Charge transfer with four strictly correlated electrons on 7 sites of a triangular lattice

A finite lattice model has four electrons, at most one per site. Along two unit vectors at 60°, the sites are A (1,0), B (2,0), C (0,1), D (1,1), E (0,2), F (1,2), G (0,3):

   A B
  C D
   E F
    G

The Coulomb pair energy 60/r is rounded to w = 60, 35, 30, 23 at squared distances r² = 1, 3, 4, 7. For 0 ≤ x ≤ 0.5 the mean occupations are ρ = A 0.5 + x, B 0.5 + x, C 0.6 − x, D 1 − x, E 0.6 − x, F 0.55, G 0.25 + x. A plan is a mixture of configurations (lists of occupied sites) with these means, and V(x) is the least mean repulsion of any plan.

The pair energies are
   B  C  D  E  F  G
A 60 60 60 35 30 23
B    35 60 30 35 23
C       60 60 35 30
D          60 60 35
E             60 60
F                60

Lower bounds. For a potential u on the sites, let c be the least of repulsion minus summed u over the 35 configurations. Averaging over a plan gives V(x) ≥ c + Σ u_i ρ_i(x), a line of slope u_A + u_B + u_G − u_C − u_D − u_E. Each u below is optimal at the stated x, and a configuration that attains c is in brackets.
1. At x = 0, u = (62, 42, 62, 97, 62, 42, 0) has c = 305 − 263 = 42 (ABDE) and Σuρ = 246.5 − 117x, so V ≥ 288.5 − 117x.
2. At x = 0.5, u = (44, 37, 24, 74, 19, 44, 0) has c = 255 − 149 = 106 (ABCF) and Σuρ = 164.5 − 36x, so V ≥ 270.5 − 36x.
3. Lines 1 and 2 cross at x ≈ 0.22, where u = (55, 35, 37, 90, 37, 42, 0) has c = 261 − 180 = 81 (ABDG) and Σuρ = 202.5 − 74x, so V ≥ 283.5 − 74x.
4. Lines 1 and 3 cross at x ≈ 0.12, where u = (62, 42, 44, 97, 44, 42, 0) has c = 305 − 245 = 60 (ABDE) and Σuρ = 224.9 − 81x, so V ≥ 284.9 − 81x.
5. Lines 2 and 3 cross at x ≈ 0.34, where u = (55, 35, 37, 85, 32, 42, 0) has c = 255 − 169 = 86 (ABCF) and Σuρ = 194.5 − 64x, so V ≥ 280.5 − 64x.
6. Lines 2 and 5 cross at x ≈ 0.36, where u = (42, 35, 24, 72, 19, 42, 0) has c = 255 − 143 = 112 (ABCF) and Σuρ = 159.4 − 38x, so V ≥ 271.4 − 38x.

Upper bounds. At both ends, and wherever the highest line changes, a plan attains it:
x = 0: 0.4 ADEF + 0.25 BCDG + 0.2 BCDE + 0.1 ACDF + 0.05 BCDF costs 0.4·305 + 0.25·243 + 0.2·305 + 0.1·305 + 0.05·285 = 288.5.
Lines 1 and 4, x = 3.6/36 = 0.1: 0.35 BCDG + 0.3 ADEF + 0.1 ABDE + 0.1 ABEF + 0.1 ACDF + 0.05 BCDF costs 0.35·243 + 0.3·305 + 0.1·305 + 0.1·250 + 0.1·305 + 0.05·285 = 276.8.
Lines 4 and 3, x = 1.4/7 = 0.2: 0.25 BCDG + 0.2 ABDG + 0.2 ABEF + 0.2 ADEF + 0.1 ACDF + 0.05 BCDF costs 0.25·243 + 0.2·261 + 0.2·250 + 0.2·305 + 0.1·305 + 0.05·285 = 268.7.
Lines 3 and 5, x = 3/10 = 0.3: 0.3 ABDG + 0.3 ABEF + 0.15 BCDG + 0.1 ACDF + 0.1 ADFG + 0.05 BCDF costs 0.3·261 + 0.3·250 + 0.15·243 + 0.1·305 + 0.1·268 + 0.05·285 = 261.3.
Lines 5 and 6, x = 9.1/26 = 0.35: 0.35 ABDG + 0.25 ABEF + 0.15 ADFG + 0.1 ABCF + 0.1 BCDG + 0.05 BCDF costs 0.35·261 + 0.25·250 + 0.15·268 + 0.1·255 + 0.1·243 + 0.05·285 = 258.1.
Lines 6 and 2, x = 0.9/2 = 0.45: 0.45 ABDG + 0.2 ABFG + 0.15 ABEF + 0.1 ABCF + 0.05 ADFG + 0.05 BCDF costs 0.45·261 + 0.2·231 + 0.15·250 + 0.1·255 + 0.05·268 + 0.05·285 = 254.3.
x = 0.5: 0.45 ABDG + 0.3 ABFG + 0.1 ABCF + 0.1 ABEF + 0.05 ABDF costs 0.45·261 + 0.3·231 + 0.1·255 + 0.1·250 + 0.05·305 = 252.5.
Mixing neighbouring plans attains it in between, so V is exact throughout. Its greatest sag below its end-to-end chord is 5.6, and relative to that the largest gap was 81% with 2 lines, 10% with 3, 7.5% with 4 and 3.3% with 5.

At a kink two potentials are optimal, so their difference stops a combination of counts n from fluctuating:
x | slope | in every optimal plan
0.1 | −117 → −81 | n(CE) = 1
0.2 | −81 → −74 | n(FG) = 1
0.3 | −74 → −64 | n(DE) = 1
0.35 | −64 → −38 | n(BFG) = 2
0.45 | −38 → −36 | n(CEG) = 1
For any bias b between −117 and −81, V(x) − bx is least at x = 0.1.